Casimir bounds for a Heisenberg magnet on a graph of eight sites and eleven bonds

Site i has spin sᵢ and spin vector Sᵢ (ħ = 1). Enclose the lowest eigenvalue E₀ of
  (a) H = 2S₁·S₂ + 2S₁·S₃ + S₂·S₃ + S₂·S₄ + S₃·S₄ + S₄·S₅ + S₅·S₆ + 2S₅·S₇ + S₆·S₇ + 2S₆·S₈ + 2S₇·S₈, with spin 1 on sites 1 and 8; 1/2 on sites 2, 3, 4, 5, 6 and 7
  (b) H = 4S₁·S₂ + 4S₁·S₃ + 4S₂·S₃ + 2S₂·S₄ + 2S₃·S₄ + S₄·S₅ + 2S₅·S₆ + 2S₅·S₇ + 4S₆·S₇ + 4S₆·S₈ + 4S₇·S₈, with spin 1 on sites 1 and 8; 1/2 on sites 2, 3, 4, 5, 6 and 7
  (c) H = S₁·S₂ + S₁·S₃ + S₂·S₃ + S₂·S₄ + S₃·S₄ + S₄·S₅ + S₅·S₆ + S₅·S₇ + S₆·S₇ + S₆·S₈ + S₇·S₈, with all spins 1/2

Bounds are rounded outwards (lower ones down, upper ones up). Percentages come from the rounded numbers as printed.

(a) Giving each term its own lowest eigenvalue, E₀ ≥ −14. Larger blocks can do better, and the addition of angular momenta solves some of them.

If the spins of two groups of sites add up to p ≥ q, the scalar product of their spin vectors is at least −q(p + 1). Allowing stars (a site with some of its neighbours), write H as the sum of the left sides in
  S₆·S₈ ≥ −(1/2)·2 = −1
  S₁·(S₂ + S₃) ≥ −1·2 = −2
  S₂·(S₁ + S₃ + S₄) ≥ −(1/2)·3 = −3/2
  S₃·(S₁ + S₄) ≥ −(1/2)·(5/2) = −5/4
  S₅·(S₄ + S₆ + S₇) ≥ −5/4
  S₇·(S₅ + S₆ + S₈) ≥ −3/2
  S₈·(S₆ + S₇) ≥ −2
The shared terms add up: 1 + 1 = 2 for S₆·S₈, S₁·S₂, S₁·S₃, S₅·S₇, S₇·S₈. So E₀ ≥ −21/2 = −10.5.

Over all pairs of a group with total spin S, Σ Sᵢ·Sⱼ = [S(S+1) − Σ sᵢ(sᵢ+1)]/2. Allowing fully connected groups, write H as the sum of the left sides in
  S₆·S₈ ≥ −1
  S₂·(S₁ + S₄) ≥ −5/4
  S₃·(S₁ + S₄) ≥ −5/4
  S₅·(S₄ + S₆ + S₇) ≥ −5/4
  S₇·(S₅ + S₈) ≥ −5/4
  S₁·S₂ + S₁·S₃ + S₂·S₃ ≥ (0 − 2 − 2·(3/4))/2 = −7/4
  S₆·S₇ + S₆·S₈ + S₇·S₈ ≥ (0 − 2·(3/4) − 2)/2 = −7/4
Here 1 + 1 = 2 for S₆·S₈, S₁·S₂, S₁·S₃, S₅·S₇, S₇·S₈. So E₀ ≥ −19/2 = −9.5. Allowing bipartite blocks (two groups with every bond between them) gains nothing.

For an upper bound, take the state with
  S₁ and S₂ + S₃ (spin 1) coupled to spin 0, with scalar product −2
  S₅ + S₈ (spin 3/2) and S₄ + S₆ + S₇ (spin 3/2) coupled to spin 0, with scalar product −15/4
In a group of sites at its largest spin p, Sᵢ acts as sᵢ/p times the group's spin, and an inner bond gives sᵢsⱼ. A bond between separate factors of the state gives ⟨Sᵢᶻ⟩⟨Sⱼᶻ⟩. This gives ⟨H⟩ = 2·(−1) + 2·(−1) + 1/4 − 5/12 − 5/12 + 2·(−5/12) + 1/4 + 2·(−5/6) + 2·(−5/6) = −17/2 = −8.5.

Hence −9.5 ≤ E₀ ≤ −8.5, a gap of 12% of the trial energy's depth below the spectrum's mean (at 0). Numerically (uncertified) E₀ ≈ −8.9049, so the lower bound has 60% of the slack.

(b) Term by term, E₀ ≥ −115/4.

Allowing stars, write H as the sum of the left sides in
  S₄·S₅ ≥ −(1/2)·(3/2) = −3/4
  2S₁·(S₂ + S₃) ≥ −2·1·2 = −4
  2S₂·(S₁ + S₃ + S₄) ≥ −2·(1/2)·3 = −3
  2S₃·(S₁ + S₂ + S₄) ≥ −3
  2S₆·(S₅ + S₇ + S₈) ≥ −3
  2S₇·(S₅ + S₆ + S₈) ≥ −3
  2S₈·(S₆ + S₇) ≥ −4
Here 2 + 2 = 4 for S₁·S₂, S₁·S₃, S₂·S₃, S₆·S₇, S₆·S₈, S₇·S₈. So E₀ ≥ −83/4 = −20.75.

Allowing fully connected groups, write H as the sum of the left sides in
  (1/2)S₂·(S₁ + S₄) ≥ −(1/2)·(1/2)·(5/2) = −5/8
  (1/2)S₃·(S₁ + S₄) ≥ −5/8
  S₄·(S₂ + S₃ + S₅) ≥ −5/4
  S₆·(S₅ + S₈) ≥ −5/4
  S₇·(S₅ + S₈) ≥ −5/4
  (7/2)[S₁·S₂ + S₁·S₃ + S₂·S₃] ≥ (7/2)(0 − 2 − 2·(3/4))/2 = −49/8
  (1/2)[S₂·S₃ + S₂·S₄ + S₃·S₄] ≥ (1/2)(3/4 − 3·(3/4))/2 = −3/8
  S₅·S₆ + S₅·S₇ + S₆·S₇ ≥ (3/4 − 3·(3/4))/2 = −3/4
  3[S₆·S₇ + S₆·S₈ + S₇·S₈] ≥ 3(0 − 2·(3/4) − 2)/2 = −21/4
Here 1/2 + 7/2 = 4 for S₁·S₂, S₁·S₃; 1/2 + 1 + 1/2 = 2 for S₂·S₄, S₃·S₄; 1 + 1 = 2 for S₅·S₆, S₅·S₇; 1 + 3 = 4 for S₆·S₈, S₇·S₈, S₆·S₇; 7/2 + 1/2 = 4 for S₂·S₃. So E₀ ≥ −35/2 = −17.5. Allowing bipartite blocks gains nothing.

For an upper bound, take the state with
  S₁ and S₂ + S₃ (spin 1) coupled to spin 0, with scalar product −2
  S₆ + S₇ (spin 1) and S₈ coupled to spin 0, with scalar product −2
  the singlet S₄·S₅ = −3/4
This gives ⟨H⟩ = 4·(−1) + 4·(−1) + 4·(1/4) − 3/4 + 4·(1/4) + 4·(−1) + 4·(−1) = −59/4 = −14.75.

Hence −17.5 ≤ E₀ ≤ −14.75, a gap of 19% of the trial energy's depth below the spectrum's mean (at 0). Numerically E₀ ≈ −15.6626, so the lower bound has 67% of the slack.

(c) Term by term, E₀ ≥ −33/4.

Allowing stars, write H as the sum of the left sides in
  (1/2)S₁·(S₂ + S₃) ≥ −(1/2)·(1/2)·2 = −1/2
  (1/2)S₂·(S₁ + S₃ + S₄) ≥ −5/8
  (1/2)S₃·(S₁ + S₂ + S₄) ≥ −5/8
  (1/2)S₄·(S₂ + S₃ + S₅) ≥ −5/8
  (1/2)S₅·(S₄ + S₆ + S₇) ≥ −5/8
  (1/2)S₆·(S₅ + S₇ + S₈) ≥ −5/8
  (1/2)S₇·(S₅ + S₆ + S₈) ≥ −5/8
  (1/2)S₈·(S₆ + S₇) ≥ −1/2
Here 1/2 + 1/2 = 1 for S₁·S₂, S₁·S₃, S₂·S₃, S₂·S₄, S₃·S₄, S₄·S₅, S₅·S₆, S₅·S₇, S₆·S₇, S₆·S₈, S₇·S₈. So E₀ ≥ −19/4 = −4.75.

Allowing fully connected groups, write H as the sum of the left sides in
  S₄·(S₂ + S₃ + S₅) ≥ −5/4
  S₈·(S₆ + S₇) ≥ −1
  S₁·S₂ + S₁·S₃ + S₂·S₃ ≥ −3/4
  S₅·S₆ + S₅·S₇ + S₆·S₇ ≥ −3/4
So E₀ ≥ −15/4 = −3.75. Allowing bipartite blocks gains nothing.

For an upper bound, take 4a + 4b − 2c − d, where a = (1,2)(3,4)(5,6)(7,8), b = (1,3)(2,4)(5,7)(6,8), c = (1,4)(2,3)(5,8)(6,7), d = (1,2)(3,6)(4,5)(7,8) are products of singlets (↑↓ − ↓↑)/√2. Between two of them, Sᵢ·Sⱼ is −3/4 or 3/4 times the overlap if their bonds link i to j in an odd or even number of steps, and otherwise 0. So
  ⟨a|H|a⟩ = (3/4)(−1 − 1 − 1 − 1) = −3
  ⟨a|b⟩ = 1/4, ⟨a|H|b⟩ = (3/16)(−1 − 1 + 1 − 1 − 1 − 1 − 1 + 1 − 1 − 1) = −9/8
  ⟨a|c⟩ = 1/4, ⟨a|H|c⟩ = (3/16)(−1 + 1 − 1 + 1 − 1 − 1 + 1 − 1 + 1 − 1) = −3/8
  ⟨a|d⟩ = −1/2, ⟨a|H|d⟩ = (−3/8)(−1 − 1 − 1 − 1 − 1) = 15/8
  ⟨b|H|b⟩ = (3/4)(−1 − 1 − 1 − 1) = −3
  ⟨b|c⟩ = 1/4, ⟨b|H|c⟩ = (3/16)(1 − 1 − 1 − 1 + 1 + 1 − 1 − 1 − 1 + 1) = −3/8
  ⟨b|d⟩ = −1/8, ⟨b|H|d⟩ = (−3/32)(−1 − 1 + 1 − 1 − 1 − 1 − 1 − 1 + 1 − 1 − 1) = 21/32
  ⟨c|H|c⟩ = (3/4)(−1 − 1) = −3/2
  ⟨c|d⟩ = −1/8, ⟨c|H|d⟩ = (−3/32)(−1 + 1 − 1 + 1 − 1 − 1 − 1 + 1 − 1 + 1 − 1) = 9/32
  ⟨d|H|d⟩ = (3/4)(−1 − 1 − 1) = −9/4
and ⟨H⟩ = [16·(−3) + 32·(−9/8) − 16·(−3/8) − 8·(15/8) + 16·(−3) − 16·(−3/8) − 8·(21/32) + 4·(−3/2) + 4·(9/32) − 9/4]/[16 + 32·(1/4) − 16·(1/4) − 8·(−1/2) + 16 − 16·(1/4) − 8·(−1/8) + 4 + 4·(−1/8) + 1] = −1179/332 ≤ −3.5512.

Hence −3.75 ≤ E₀ ≤ −3.5512, a gap of 5.6% of the trial energy's depth below the spectrum's mean (at 0). Numerically E₀ ≈ −3.5886, so the lower bound has 81% of the slack.